One proton and three neutrons in the 0p3/2 shell with J = 0 and J = 3 pairing: bounds on the lowest T = 1 level

One proton and three neutrons occupy one j = 3/2 orbit, a finite basis of 8 states, as in the simplest model of ⁸Li on a ⁴He core. In MeV,
H = −n₀ − n₃,
where n_J counts the pairs of angular momentum J = 0, …, 3 (isospin 1 for even J, 0 for odd). Bound E, the lowest of the three levels with isospin T = 1 and any total spin I.

After allowing for any numerical error, bounds are rounded outwards (lower ones down, upper ones up). Gaps and percentages come from the printed numbers.

⟨H⟩ depends only on the mean n_J ≥ 0, so minimizing it under any conditions that every state obeys bounds E from below. There are 4·3/2 = 6 pairs, so E ≥ 6·(−1) = −6. Written as a sum over pairs, T² fixes Y = n₀ + n₂ at T(T + 1)/2 + 3·4·2/8 = 4. These sum rules still give −6.00, at n₀ = 4 and n₃ = 2.

The square of the rank-k multipole operator (k = 1, …, 3) can't be negative. Recoupled into pairs, it is G_k = 4 + 2 Σ R_k(J) n_J ≥ 0, with R_k(J) = −4(−1)^J{3/2 3/2 J; 3/2 3/2 k} (a 6j symbol). The isovector one (k ≥ 1) is G′_k = 12 + 2 (Σ_(J even) − 3 Σ_(J odd)) R_k(J) n_J ≥ 0. The SO(5) quasi-spin Casimir gives n₀ = [(4 − v)(10 − v)/4 + t(t + 1) − 2]/4 at seniority v and reduced isospin t. State counting allows (v, t) = (2, 1) and (2, 0), with n₀ = 1 and 1/2, so 1/2 ≤ n₀ ≤ 1.

Of these 8 inequalities the minimum violates four. Each step imposes the violated one that raises the bound most.
1. Imposing n₀ ≤ 1 gives E ≥ −3.00, at n₀ = 1, n₂ = 3 and n₃ = 2. In its place, G₃ (which was −3.9) would give −3.58, G₁ (which was −1.6) would give −5.00 and G′₁ (which was −3.2) would give −5.60.
Now all 8 hold. The linear program's multipliers give a certificate, in which no term after the first is negative in this sector. Using Σ n_J = 6,
H = −3 + n₁ + (1 − n₀) + (Y − 4) ≥ −3.
Leaving out one group at a time, the linear program falls to −3.58 without seniority, and can spare the G′_k, the even-rank G_k or the odd-rank G_k.

Trial states in this sector bound E from above. The best T = 1 vector in 4 determinants (2 ms), with n_J ≈ 1.00, 0.60, 3.00, 1.40, gives E ≤ −2.39. The best vector's excess of 0.61 MeV over −3.00 comes from the certificate's terms (multiplier times value in the unrounded state), led by 1·0.600 for n₁ (98%). The other 2% is rounding.

For O of the form a†a†a† (T1) or a†a†a (T2), the three-body terms of O†O + OO† ≥ 0 cancel, which leaves 14 matrix conditions on the n_J, of size ≤ 4. Step 1 violates four, above all T1 at rank 1/2 and isospin 1/2. That one implies −8 n₀ + 42 n₁ + 2 n₂ − 8 n₃ ≥ 0, where step 1 has −18, and this cut alone gives −2.64. With all 14, a minimum (uncertified) has n_J ≈ 1.00, 0.40, 3.00, 1.60.
conditions | E ≥ | gap | time
sum rules | −6.00 | 361% | <1 ms
linear program | −3.00 | 61% | <1 ms
+ T1 | −2.61 | 22% | 5 ms
+ T2 | −2.61 | 22% | 20 ms
Gaps to the upper bound are shares of the 1 MeV spread of the pair energies. So −2.61 ≤ E ≤ −2.39 MeV, with the lower bound from the T1 row, whose own certificate isn't printed.

For 4 nucleons, each isospin has its own value of Y, and so its own two lower bounds and upper bound:
T | levels | linear program | + T1, T2 | E ≤
0 | 4 | −4.74 | −4.61 | −4.59
1 | 3 | −3.00 | −2.61 | −2.39
2 | 1 | −1.00 | −1.00 | −0.99
This proves that T = 0 lies lowest, by at least 1.98 MeV.